Freezing one spin at a time: a lower bound for a sawtooth ring of 7 triangles in the Hubbard model

The 14 sites have one orbital each, and the 21 bonds are 1–2–…–7, 1–7, 1–8, 1–9, 2–8, 2–10, 3–10, 3–11, 4–11, 4–12, 5–12, 5–13, 6–13, 6–14, 7–9 and 7–14. The Hamiltonian is H = −t Σ hᵢⱼ + U Σ nᵢ↑nᵢ↓, where hᵢⱼ = Σσ (c†ᵢσ cⱼσ + h.c.) hops along a bond. Here t = 1 and U = 3, so energies are in units of t.

We bound E₀, the lowest energy of this finite lattice model with 12 electrons, from below using only 14×14 matrices.

Bounds are rounded outwards (lower ones down, upper ones up), unless marked “about”. Percentages come from the printed numbers.

The one-electron levels are −3.236, −2.530 (twice), −1.044 (twice), −0.104 (twice), 1.236, 1.283 (twice), 1.489 (twice) and 1.906 (twice), so 12 free electrons leave an open shell, with two in the two orbitals at −0.104. Minimizing the one-body part and the interaction separately gives about −20.98. From above, the best determinant found, with Sᶻ = 1, gives −13.927 and a matrix-product state of bond dimension 200 gives E₀ ≤ −15.194, a correlation energy of 1.267.

Every multiplet has a state with six electrons of each spin. Write H = H↑ + H↓, where H↑ has the up spins' one-body terms and half of the interaction. The down electrons don't move in H↑ (a Falicov–Kimball model), so its minimum is found by freezing them on six sites, raising those by 1.5, and filling the lowest six levels. H↓ has the same minimum. There are 3,003 patterns, in 232 symmetry classes, and all were bounded in interval arithmetic in 0.01 s. These are the lowest eight and the highest two. A bond is cut if just one of its ends holds a frozen electron.

frozen on | equivalent patterns | bonds cut | moving electrons there | energy ≥
{4, 5, 6, 8, 9, 10} | 7 | 14 | 1.28 | −7.8961
{3, 4, 6, 8, 9, 10} | 14 | 14 | 1.30 | −7.8825
{3, 5, 6, 8, 9, 10} | 14 | 14 | 1.30 | −7.8780
{5, 6, 8, 9, 10, 11} | 7 | 14 | 1.26 | −7.8745
{3, 4, 5, 8, 9, 10} | 14 | 12 | 1.32 | −7.8591
{3, 5, 7, 8, 9, 10} | 7 | 14 | 1.33 | −7.8579
{2, 3, 5, 7, 8, 9} | 14 | 14 | 1.29 | −7.8514
{2, 4, 5, 7, 8, 9} | 7 | 14 | 1.29 | −7.8453
{1, 2, 3, 7, 9, 10} | 7 | 6 | 1.88 | −7.2978
{1, 3, 4, 7, 9, 11} | 7 | 8 | 1.85 | −7.2368

With {4, 5, 6, 8, 9, 10} frozen, the filled levels are −2.768, −2.124, −1.830, −0.738, −0.485 and 0.049, and the next is 0.792. No pattern cuts more than its 14 bonds. Before rounding, the filled levels add up to the table's first energy, so E₀ ≥ 2×(−7.8961) = −15.7922. That closes 90% of the distance from −20.98 to the upper bound and leaves 47% of the correlation energy. A term Σ wᵢ(nᵢ↑ − nᵢ↓) can be moved from one half to the other, but tuning w to two decimals gained no more than 0.002. For other U and electron numbers N the same steps give:

U | N | a lowest pattern at w = 0 | bonds cut | E₀ ≥ | with tuned w | E₀ ≤ (determinant)
−4 | 12 | {6, 8, 9, 10, 11, 12} | 14 | −35.836 | −35.605 | −32.581
0.5 | 12 | {4, 5, 6, 8, 9, 10} | 14 | −19.901 | −19.901 | −19.759
2 | 12 | {4, 5, 6, 8, 9, 10} | 14 | −17.206 | −17.203 | −16.174
4 | 12 | {4, 5, 6, 8, 9, 10} | 14 | −14.628 | −14.628 | −11.984
8 | 12 | {6, 8, 9, 10, 11, 12} | 14 | −11.841 | −11.676 | −7.948
16 | 12 | {8, 9, 10, 11, 12, 13} | 12 | −9.854 | −9.312 | −5.523
3 | 6 | {9, 10, 12} | 6 | −15.763 | −15.064 | −14.462
3 | 8 | {8, 9, 11, 13} | 8 | −17.180 | −16.475 | −15.368
3 | 10 | {8, 9, 10, 11, 12} | 10 | −17.551 | −16.863 | −15.341
3 | 14 | {1, 2, 3, 4, 5, 6, 7} | 14 | −13.922 | −12.651 | −10.585
3 | 16 | {1, 2, 3, 4, 6, 7, 9, 10} | 10 | −8.741 | −7.721 | −5.417
3 | 18 | {1, 2, 3, 4, 7, 8, 9, 10, 11} | 4 | −2.598 | −1.869 | 0.414